Building the Kantorovich potential of three electrons on 12 sites of a triangular lattice

A finite lattice model has three electrons, at most one per site. Along two unit vectors at 60°, the sites are A (2,0), B (1,1), C (2,1), D (3,1), E (0,2), F (1,2), G (2,2), H (3,2), J (0,3), K (1,3), L (2,3), M (1,4):

    A
   B C D
  E F G H
   J K L
      M

The Coulomb pair energy 120/r is rounded to w = 120, 69, 60, 45, 40, 33 at squared distances r² = 1, 3, 4, 7, 9, 13. The mean occupations are ρ = A 0.1, B 0.2, C 0.4, D 0.3, E 0.2, F 0.2, G 0.3, H 0.3, J 0.1, K 0.3, L 0.3, M 0.3. A plan is a mixture of configurations (lists of occupied sites) with these means, and V is the least mean repulsion of any plan. No quantum state with these occupations has less.

The pair energies are
    B   C   D   E   F   G   H   J   K   L   M
A 120 120  69  60  69  60  45  45  45  40  33
B     120  60 120 120  69  45  69  60  45  40
C         120  69 120 120  69  60  69  60  45
D              45  69 120 120  45  60  69  45
E                 120  60  40 120  69  45  45
F                     120  60 120 120  69  60
G                         120  69 120 120  69
H                              45  69 120  60
J                                 120  60  69
K                                     120 120
L                                         120

Given any potential u on the sites, call a configuration's repulsion minus its sum of u its net energy. If c is the lowest of the 220 net energies, averaging gives V ≥ c + Σ u_i ρ_i. Start from the Hartree potential Σ_{j≠i} w_ij ρ_j, rounded: u = A 190, B 211, C 225, D 218, E 185, F 264, G 275, H 212, J 213, K 241, L 231, M 181. The lowest is AFL, with c = 178 − 190 − 264 − 231 = −507, so V ≥ −507 + 669.7 = 162.7.

If every lowest configuration has at most k electrons in a set S, but ρ(S) > k, raising u on S by δ gains δ(ρ(S) − k), until a fuller configuration ties. Each step scans many sets for an S with a large gain. It lists the configurations that are lowest, then one that ties with them soonest and its present net energy.
1. S = CEKM has ρ = 1.2 but gets none from AFL. BDK has 1 there, at 180 − 211 − 218 − 241 = −490, so δ = 17. Now u = (190, 211, 242, 218, 202, 264, 275, 212, 213, 258, 231, 198), c = −507, V ≥ 183.1.
2. S = ACDEGH has ρ = 1.6 but gets 1 from AFL, BDK, BHK. CHK has 2 there, at 207 − 242 − 212 − 258 = −505, so δ = 2. Now u = (192, 211, 244, 220, 204, 264, 277, 214, 213, 258, 231, 198), c = −509, V ≥ 184.3.
3. S = CDEGLM has ρ = 1.8 but gets at most 1 from AFL, BDK, BHK, CHK. BGM has 2 there, at 178 − 211 − 277 − 198 = −508, so δ = 1. Now u = (192, 211, 245, 221, 205, 264, 278, 214, 213, 258, 232, 199), c = −510, V ≥ 185.1.
4. S = ACDEGHLM has ρ = 2.2 but gets at most 2 from AFL, BDK, BGM, CHK, CJL, DEK, DFL, DFM. CEL has 3 there, at 174 − 245 − 205 − 232 = −508, so δ = 2. Now u = (194, 211, 247, 223, 207, 264, 280, 216, 213, 258, 234, 201), c = −514, V ≥ 185.5.
5. S = ACDG has ρ = 1.1 but gets 1 from AFL, BGM, CEL, CHK, CJL, DEK, DFL, DFM, EGM. AGJ has 2 there, at 174 − 194 − 280 − 213 = −513, so δ = 1. Now u = (195, 211, 248, 224, 207, 264, 281, 216, 213, 258, 234, 201), c = −515, V ≥ 185.6.

No set is short now, yet the lowest configurations still can't be mixed into ρ. Maximizing over all potentials at once, a linear program, gives u = (200, 216, 262, 247, 207, 255, 290, 228, 203, 236, 224, 191), c = −519 and V ≥ 186.5. Its lowest configurations do yield a plan, which attains that bound:
probability | configuration | repulsion | sum of u
0.3 | CHK | 69 + 69 + 69 = 207 | 726
0.2 | BGM | 69 + 40 + 69 = 178 | 697
0.1 | AGJ | 60 + 45 + 69 = 174 | 693
0.1 | CEL | 69 + 60 + 45 = 174 | 693
0.1 | DEL | 45 + 69 + 45 = 159 | 678
0.1 | DFL | 69 + 69 + 69 = 207 | 726
0.1 | DFM | 69 + 45 + 60 = 174 | 693
Hence V = 0.3·207 + 0.2·178 + 0.1·174 + 0.1·174 + 0.1·159 + 0.1·207 + 0.1·174 = 186.5, which is 148.33 below the mean field, Σ_{i<j} w_ij ρ_i ρ_j = 334.83. Relative to that 148.33, the gap was 16% initially, 2.3% after step 1, 0.94% after step 3, 0.67% after step 4 and 0.61% after step 5.

Other starting points would have given:
trial potential | u, rounded | lowest | V ≥ | gap
zero | 0, 0, 0, 0, 0, 0, 0, 0, 0, 0, 0, 0 | AHJ, DEM | 135 | 35%
the Fermi–Amaldi potential, 2/3 of Σ_{j≠i} w_ij ρ_j | 127, 140, 150, 146, 123, 176, 184, 142, 142, 160, 154, 121 | AFL, AGJ | 167.8 | 13%
the potential of ρ less the one unit of charge nearest the site (its own first) | 97, 115, 153, 134, 104, 168, 191, 128, 115, 157, 147, 103 | DFL | 175.8 | 7.2%